The best order of 8 unequal ions on a ring

8 classical particles move on a circle of radius 1: 4 of kind A (charge q = 1), 3 of kind B (charge q = 2) and 1 of kind C (charge q = 4). A pair at chord distance r adds qq′/r. Find the order in the ground state, and enclose its energy E₀.

Bounds, including the cost of other orders, are rounded outwards (lower ones down, upper ones up), and the closest rival's energy down and its slack up. Percentages come from the printed bounds.

Clusters first. Each pair is best off diametrically opposite, which gives AA 6 × 0.5, AB 12 × 1, AC 4 × 2, BB 3 × 2, BC 3 × 4. So E₀ ≥ 41. The sum of a triple's three such pair energies has the minimum (certified as below) AAA 1.732 (×4), AAB 2.859 (×18), AAC 5.032 (×6), ABB 4.569 (×12), ABC 7.859 (×12), BBB 6.928 (×1), BBC 11.437 (×3). Each pair lies in 6 triples, and dividing the total by 6 gives E₀ ≥ 46.49. The 70 clusters of 4, divided by 15, give 50.85. The 56 clusters of 5, divided by 20, give 54.52.

In a fixed cyclic order a pair's angle θ stays between 0 and 2π, and with r = 2 sin(θ/2) its energy has a second derivative of at least (1/8)qq′. Under shifts δ with Σqδ = 0, the pairs' Taylor terms ½ × (1/8)qq′(δ − δ′)² add up to (7/8)Σqδ², as Σq = 14. So trial angles with net torques G (per radian) bound their whole order by E ≥ E_trial − Σ (2/7)G²/q. Take ABABABAC at 0, 42.2, 83.3, 124.2, 165, 206.1, 248.3, 304.2 degrees. For each later particle, a row gives the distance, the pair energy and the torque on that particle, each calculated from the angles.
A₁ | 0.72, 2.7778024, 3.5994 | 1.329, 0.7523565, 0.423 | 1.768, 1.1315217, 0.2996 | 1.983, 0.5043145, 0.0332 | 1.948, 1.0265113, −0.119 | 1.655, 0.6041779, −0.2049 | 0.936, 4.2741453, −4.0362
B₂ | 0.702, 2.8488028, 3.7996 | 1.312, 3.0485062, 1.7535 | 1.756, 1.1389742, 0.3105 | 1.98, 2.0199036, 0.1428 | 1.948, 1.0265113, −0.119 | 1.509, 5.300052, −2.3036
A₃ | 0.699, 2.8621324, 3.8378 | 1.308, 0.7644314, 0.442 | 1.756, 1.1389742, 0.3105 | 1.983, 0.5043145, 0.0332 | 1.874, 2.1345231, −0.398
B₄ | 0.697, 2.8688474, 3.857 | 1.311, 3.0515708, 1.7583 | 1.767, 1.1320452, 0.3003 | 2, 4, 0
A₅ | 0.702, 2.8488028, 3.7996 | 1.329, 0.7523565, 0.423 | 1.875, 2.1338295, 0.3968
B₆ | 0.72, 2.7778024, 3.5994 | 1.511, 5.2960364, 2.2978
A₇ | 0.937, 4.2671139, 4.0211
particle | G | slack
A₁ | 0.0049 | 6.9×10⁻⁶
B₂ | 0.0156 | 3.5×10⁻⁵
A₃ | −0.0029 | 2.4×10⁻⁶
B₄ | −0.0247 | 8.7×10⁻⁵
A₅ | 0.0233 | 0.00016
B₆ | −0.005 | 3.6×10⁻⁶
A₇ | 0.0109 | 3.4×10⁻⁵
C₈ | −0.0221 | 3.5×10⁻⁵
The rows' pair energies sum to 11.0708296 + 15.3827501 + 7.4043756 + 11.0524634 + 5.7349888 + 8.0738388 + 4.2671139. The minimum for ABABABAC is therefore in [62.98599, 62.98637].

trial for ABABABAC | lower | upper | gap/E₀
equal spacing | 57.4 | 63.8 | 10%
equilibrium rounded to 5° | 62.26 | 63.06 | 1.3%
equilibrium rounded to 1° | 62.9825 | 62.9867 | 0.0067%
equilibrium rounded to 0.1° | 62.98599 | 62.98637 | 0.00060%
Measured from the final upper bound, the cluster bounds leave 35%, 26%, 19% and 13%.

The closest rival, AABBABAC, taken at 0, 32.6, 73.6, 124.7, 165.8, 207, 249.2, 305, has the torques 0.004, 0.009, −0.003, −0.015, 0.017, −0.013, 0.005, −0.004, so it can't go below its energy less its slack, 62.9977 − 0.0002 = 62.9975. Certifying all 19 orders (up to rotation and reflection) at their equilibria, in interval arithmetic, took 0.02 s. The table has the lowest 14 and the highest two.
rank | order | spacings, each to the nearest degree | E, at least
1 | ABABABAC | 42, 41, 41, 41, 41, 42, 56, 56 | 62.98633
2 | AABBABAC | 33, 41, 51, 41, 41, 42, 56, 55 | 62.9977
3 | AABABBAC | 33, 41, 41, 41, 51, 43, 56, 55 | 63.0028
4 | AABBBAAC | 33, 41, 51, 51, 41, 33, 55, 55 | 63.0131
5 | AABACABB | 32, 40, 42, 56, 56, 42, 51, 40 | 63.0254
6 | AAABBBAC | 32, 31, 40, 51, 52, 43, 56, 55 | 63.0427
7 | AABABABC | 33, 41, 41, 41, 41, 42, 67, 55 | 63.0638
8 | AABABACB | 32, 40, 41, 41, 42, 56, 67, 41 | 63.0838
9 | AABABCAB | 31, 40, 41, 42, 67, 56, 42, 40 | 63.088
10 | AABBAABC | 33, 41, 51, 40, 32, 41, 67, 55 | 63.092
11 | AAABBABC | 32, 31, 40, 51, 41, 42, 67, 55 | 63.099
12 | AABAABBC | 32, 41, 40, 31, 41, 52, 68, 55 | 63.115
13 | AAABABBC | 32, 31, 40, 41, 41, 52, 68, 55 | 63.117
14 | AAABBACB | 31, 31, 40, 51, 42, 56, 67, 41 | 63.132
18 | AAABABCB | 31, 31, 40, 41, 42, 67, 67, 41 | 63.197
19 | AAAABBCB | 31, 30, 31, 40, 52, 68, 67, 41 | 63.263
The first equilibrium's energy is at most 62.98634. So 62.98633 ≤ E₀ ≤ 62.98634, and the ground state is ABABABAC. Any inequivalent order costs at least 0.011 more, about 0.017% of E₀.